Stark shift of dimethylamine at 60 kV/cm

Treat dimethylamine (SMILES CNC) as a rigid rotor with principal axes a, b and c, ignoring nuclear spin and any torsion or inversion (whose tunnelling can average away a component of a real dipole). Its calculated dipole (B3LYP/def2-SVPD) is 0.18 D along the b axis and 0.92 D along the c axis. With no angular momentum about the field, a state is a function of the field's direction n = (x, y, z) in the frame (a, b, c). In GHz, with its rounded rotational constants, a coupling of 0.5034 per D·kV/cm and L = −i n×∇ on the unit sphere,

H = 35 L_x² + 9.24 L_y² + 8.18 L_z² − 5.4y − 27.8z.

Bound its lowest eigenvalue E, and how well 60 kV/cm orients the dipole. All claims are about this model, not about experiment.

Bounds, including derived ones and any figure marked "at least", are rounded outwards (lower ones down, upper ones up), and the field term's minimum is rounded down. Gaps and percentages come from the printed bounds.

The field term alone gives E ≥ −28.3197. To use the kinetic energy, take Barta's bound E ≥ min Hψ/ψ with ψ = exp(k·n). The linear part of this local energy is (43.18k_y − 5.4)y + (44.24k_z − 27.8)z, when k_x = 0, and the rest is −35(n×k)_x² − 9.24(n×k)_y² − 8.18(n×k)_z². Cancelling the linear part, with k ≈ (0, 0.125, 0.628), proves E ≥ −14.37. The better choice k = (0, 0.09, 0.45) has

Hψ/ψ ≈ −1.514y − 7.892z − 1.937x² − 7.088y² + 2.835yz − 0.284z².

Add 7.41(x² + y² + z² − 1), which is zero, and complete the squares:

5.473x² + 0.3225(y + 4.395z − 2.347)² + 0.8961(z − 0.691)² − 9.614.

Done in exact fractions, this gives E ≥ −9.62.

From above, k = (0, 0.11, 0.58) has |⟨n⟩| = coth 2|k| − 1/(2|k|) = 0.361247, with |k| = 0.590339, and energy (0.361247/0.590339)(21.59·0.11² + 22.12·0.58² − 5.4·0.11 − 27.8·0.58). Hence E ≤ −5.516.

For a convergent ladder, keep the spherical harmonics up to J, and within the rest replace the field term by its minimum, about −28.3197. That lowers H and leaves only shell J + 1 coupled; higher shells lie above 8.18(J + 2)(J + 3) − 28.3197. At J = 0 the coupled levels solve E = −5.4²/[3(14.86 − E)] − 27.8²/[3(15.92 − E)], the rest of shell 1 lies at −10.90, and the bound is the least of all these.

J | lower | Ritz (upper) | gap/|E| | time
0 | −11 | 0 | 197% | 5 ms
1 | −5.70 | −5.39 | 5.6% | 4 ms
2 | −5.5836 | −5.5804 | 0.057% | 5 ms
3 | −5.582983 | −5.582967 | 0.00029% | 5 ms
4 | −5.5829803 | −5.5829801 | 3.6×10⁻⁶% | 7 ms

So the exponentials miss E by 72% from below and 1.2% from above, and the ladder passes them at J = 1 and J = 2. Second-order perturbation theory, −(5.4²/43.18 + 27.8²/44.24)/3 = −6.048, is too low by at least 0.46. Harmonic libration about the field, with quanta 22.83 and 44.52, gives half their sum less 28.3197, or 5.355, too high by at least 10. Taken alone, the dipole along b gives [−0.22434, −0.22433] and the dipole along c gives [−5.3897, −5.3896]; their sum is too low by at least 0.030.

E is concave in the field, and its slope against the relative field is −√(5.4² + 27.8²)⟨cos⟩, for the angle between dipole and field. At 59.4 and 60.6 kV/cm it is at least −5.47959 and −5.68715, against at most −5.58298 midway. So (−5.47959 + 5.58298)/0.01 ≤ √(5.4² + 27.8²)⟨cos⟩ ≤ (−5.58298 + 5.68715)/0.01, and for dimethylamine ⟨cos⟩ lies in [0.3650, 0.3679]. The last Ritz state has ⟨n⟩ = (0, 0.071, 0.359), uncertified, for a dipole along (0, 0.191, 0.982). The next eigenvalue of this H, 17.42 above E without a field, lies in [14.90534, 14.90535] by the last row's matrices, which is 20.4883 to 20.4884 above it.

Gaps and ratios use the printed bounds unless stated. Intermediate decimals and uncertified values are each rounded from full precision, but the libration estimate uses the printed ones. The comparisons with E use the table's best bounds, which are tighter than the worked exponentials'.